Order of two Bloch levels at A in a tetragonal lattice with space group P4̄n2

A particle in the infinite continuum has H = −∇² + V, with

V = −0.3 C₁ − 0.3 C₂ − 0.3 C₃
C₁ = cos x cos z + cos y cos z
C₂ = cos x sin z − cos y sin z
C₃ = sin x sin y sin z

The coordinates are the phases bᵢ·r of the cell's reciprocal basis, so ∇² = ∂x² + ∂y² + 0.25∂z², with energies in units of ħ²b₁²/2m. Reciprocal vectors G = (h, j, l) have integer entries, and |G|² = h² + j² + 0.25l².

At Bloch vector k = (1/2, 1/2, 1/2), sector A is even under (x, y, z) → (−x + π, y + π, z + π), and odd under (y, −x, −z). Sector B is odd under (−x + π, y + π, z + π) and (−y + π, −x + π, −z + π). Bound their lowest levels, E_A and E_B, and Δ = E_B − E_A.

Bounds are rounded outwards (lower ones down, upper ones up), and each term in a sum's upper bound is rounded up. Percentages and bounds on Δ come from the printed numbers.

Term by term V ≥ −(0.3×2 + 0.3×2 + 0.3×1) = −1.5, and subdividing the cell proves V ≥ v = −0.601.

Sector A has symmetrized waves of kinetic energy 0.5625, 1.0625, 2.0625, …, of which eight are needed.

function | kinetic energy t | mean square
f₁ = cos(x/2) cos(y/2) sin(z/2) − sin(x/2) sin(y/2) cos(z/2) | 0.5625 | 1/4
f₂ = cos(x/2) cos(y/2) sin(3z/2) + sin(x/2) sin(y/2) cos(3z/2) | 1.0625 | 1/4
f₃ = cos(3x/2 + y/2) cos(z/2) − cos(3x/2 − y/2) sin(z/2) − cos(x/2 + 3y/2) sin(z/2) − cos(x/2 − 3y/2) cos(z/2) | 2.5625 | 1
f₄ = cos(3x/2 + y/2) sin(z/2) + cos(3x/2 − y/2) cos(z/2) − cos(x/2 + 3y/2) cos(z/2) + cos(x/2 − 3y/2) sin(z/2) | 2.5625 | 1
f₅ = cos(3x/2 + y/2) cos(3z/2) + cos(3x/2 − y/2) sin(3z/2) + cos(x/2 + 3y/2) sin(3z/2) − cos(x/2 − 3y/2) cos(3z/2) | 3.0625 | 1
f₆ = cos(3x/2 + y/2) sin(3z/2) − cos(3x/2 − y/2) cos(3z/2) + cos(x/2 + 3y/2) cos(3z/2) + cos(x/2 − 3y/2) sin(3z/2) | 3.0625 | 1
f₇ = cos(3x/2) cos(3y/2) sin(z/2) − sin(3x/2) sin(3y/2) cos(z/2) | 4.5625 | 1/4
f₈ = cos(3x/2) cos(3y/2) sin(3z/2) + sin(3x/2) sin(3y/2) cos(3z/2) | 5.0625 | 1/4

C₁f₁ = −(1/2) f₁ + (1/2) f₂ + (1/8) f₃ − (1/8) f₄ + (1/8) f₅ + (1/8) f₆
C₂f₁ = (1/8) f₃ + (1/8) f₄ − (1/8) f₅ + (1/8) f₆
C₃f₁ = −(1/8) f₁ − (1/8) f₂ − (1/16) f₃ + (1/16) f₄ + (1/16) f₅ + (1/16) f₆ − (1/8) f₇ − (1/8) f₈
Vf₁ = 0.1875 f₁ − 0.1125 f₂ − 0.05625 f₃ − 0.01875 f₄ − 0.01875 f₅ − 0.09375 f₆ + 0.0375 f₇ + 0.0375 f₈

So f₁ has energy θ = 0.5625 + 0.1875 = 0.75, and squared couplings (after normalization) w₂ = 0.1125² = 81/6400, w₃ = 0.05625²×4 = 81/6400, w₄ = 0.01875²×4 = 9/6400, w₅ = 0.01875²×4 = 9/6400, w₆ = 0.09375²×4 = 9/256, w₇ = 0.0375² = 9/6400 and w₈ = 0.0375² = 9/6400. Orthogonal to f₁, H ≥ t + v ≥ 1.0625 − 0.601 = 0.4615. By the Schur complement, any E below 0.4615 with Σ w/(t + v − E) ≤ θ − E is a lower bound. At E = 0.41 the sum is (81/6400)/0.0515 + 0.0140625/1.5515 + 0.0365625/2.0515 + (9/6400)/3.5515 + (9/6400)/4.0515 ≤ 0.246 + 0.010 + 0.018 + 0.001 + 0.001 = 0.276, and θ − E = 0.34, so E_A ≥ 0.41. Temple's inequality gives nothing from f₁, since 0.4615, the bound on the sector's second level, doesn't exceed θ. V averages 0 in f₂, so f₁ + u f₂ has energy (0.75 − 0.225 u + 1.0625 u²)/(1 + u²), and u = 0.32 gives E_A ≤ 0.72.

Sector B starts at t = 0.5625, 1.0625, 2.0625, …, of which eight are needed.

function | t | mean square
g₁ = cos(x/2) cos(y/2) cos(z/2) − sin(x/2) sin(y/2) sin(z/2) | 0.5625 | 1/4
g₂ = cos(x/2) cos(y/2) cos(3z/2) + sin(x/2) sin(y/2) sin(3z/2) | 1.0625 | 1/4
g₃ = cos(3x/2 + y/2) cos(z/2) + cos(3x/2 − y/2) sin(z/2) − cos(x/2 + 3y/2) sin(z/2) + cos(x/2 − 3y/2) cos(z/2) | 2.5625 | 1
g₄ = cos(3x/2 + y/2) sin(z/2) − cos(3x/2 − y/2) cos(z/2) − cos(x/2 + 3y/2) cos(z/2) − cos(x/2 − 3y/2) sin(z/2) | 2.5625 | 1
g₅ = cos(3x/2 + y/2) cos(3z/2) − cos(3x/2 − y/2) sin(3z/2) + cos(x/2 + 3y/2) sin(3z/2) + cos(x/2 − 3y/2) cos(3z/2) | 3.0625 | 1
g₆ = cos(3x/2 + y/2) sin(3z/2) + cos(3x/2 − y/2) cos(3z/2) + cos(x/2 + 3y/2) cos(3z/2) − cos(x/2 − 3y/2) sin(3z/2) | 3.0625 | 1
g₇ = cos(3x/2) cos(3y/2) cos(z/2) − sin(3x/2) sin(3y/2) sin(z/2) | 4.5625 | 1/4
g₈ = cos(3x/2) cos(3y/2) cos(3z/2) + sin(3x/2) sin(3y/2) sin(3z/2) | 5.0625 | 1/4

C₁g₁ = (1/2) g₁ + (1/2) g₂ + (1/8) g₃ − (1/8) g₄ + (1/8) g₅ + (1/8) g₆
C₂g₁ = (1/8) g₃ + (1/8) g₄ − (1/8) g₅ + (1/8) g₆
C₃g₁ = −(1/8) g₁ + (1/8) g₂ + (1/16) g₃ − (1/16) g₄ − (1/16) g₅ − (1/16) g₆ − (1/8) g₇ + (1/8) g₈
Vg₁ = −0.1125 g₁ − 0.1875 g₂ − 0.09375 g₃ + 0.01875 g₄ + 0.01875 g₅ − 0.05625 g₆ + 0.0375 g₇ − 0.0375 g₈

Here θ = 0.5625 − 0.1125 = 0.45, and w₂ = 0.1875² = 9/256, w₃ = 0.09375²×4 = 9/256, w₄ = 0.01875²×4 = 9/6400, w₅ = 0.01875²×4 = 9/6400, w₆ = 0.05625²×4 = 81/6400, w₇ = 0.0375² = 9/6400 and w₈ = 0.0375² = 9/6400. E must stay below 1.0625 − 0.601 = 0.4615. At E = 0.25 the sum is (9/256)/0.2115 + 0.0365625/1.7115 + 0.0140625/2.2115 + (9/6400)/3.7115 + (9/6400)/4.2115 ≤ 0.167 + 0.022 + 0.007 + 0.001 + 0.001 = 0.198, and θ − E = 0.2, so E_B ≥ 0.25. Temple's inequality, with variance Σw = 567/6400, gives 0.45 − (567/6400)/0.0115 ≥ −7.26. V averages 0 in g₂, so g₁ + u g₂ has energy (0.45 − 0.375 u + 1.0625 u²)/(1 + u²), and u = 0.28 gives E_B ≤ 0.40.

So far −0.47 ≤ Δ ≤ −0.01, which already puts B lower. Now let P project on a sector's n functions of least kinetic energy, listed above or not. Ritz's upper bound ignores the rest. Schur's lower bound keeps the couplings to them, but lowers V to −0.601 among them. Aronszajn's lowers W = V + 0.601 ≥ 0 to WP(PWP)⁻¹PW, and also bounds the second level, which Temple's inequality needs.

sector | n | Ritz (upper) | Schur | Aronszajn | Temple | (upper − best lower)/splitting | time
A | 1 | 0.75 | 0.41 | 0.43 | −6.85 | 103% | 4 ms
A | 3 | 0.712 | 0.677 | 0.678 | 0.535 | 11% | 4 ms
A | 7 | 0.6889 | 0.6867 | 0.6868 | 0.6687 | 0.67% | 4 ms
A | 16 | 0.687132 | 0.687058 | 0.687059 | 0.685893 | 0.023% | 5 ms
A | 37 | 0.68706628 | 0.68706593 | 0.68706593 | 0.68705552 | 0.00011% | 7 ms
B | 1 | 0.45 | 0.25 | 0.29 | 0.01 | 51% | 4 ms
B | 3 | 0.397 | 0.368 | 0.369 | 0.320 | 9.0% | 4 ms
B | 7 | 0.3766 | 0.3748 | 0.3749 | 0.3679 | 0.54% | 4 ms
B | 16 | 0.375154 | 0.375097 | 0.375098 | 0.374664 | 0.018% | 5 ms
B | 37 | 0.37510244 | 0.37510231 | 0.37510232 | 0.37510050 | 3.8×10⁻⁵% | 6 ms

Hence −0.31196396 ≤ Δ ≤ −0.31196349, and B is lower. Among all the levels at this k (uncertified), E_A is band 8 and E_B is band 4.

First-order perturbation theory gives Δ = −0.3. Second order gives 0.75 − (81/6400)/0.5 − 0.0140625/2 − 0.0365625/2.5 − (9/6400)/4 − (9/6400)/4.5 ≈ 0.7024 for A, which is provably too high, by about 4.9% of |Δ|. For B it gives 0.45 − (9/256)/0.5 − 0.0365625/2 − 0.0140625/2.5 − (9/6400)/4 − (9/6400)/4.5 ≈ 0.3551, which is provably too low, by about 6.4% of |Δ|.

Against E_B ≈ 0.375102, at n = 7 the Ritz value, 0.376590, is 0.001488 too high and the Schur bound, 0.374855, is 0.000247 too low. The omitted part of the state has mean kinetic energy 4.4 and mean potential −0.04 (uncertified), where the bound assumes −0.601. Giving every omitted function the least of their kinetic energies, 3.5625, makes the Schur bound 0.374220, which multiplies its error by 3.6. Using the floor −1.5 instead makes the Schur bound 0.374226, which multiplies its error by 3.5.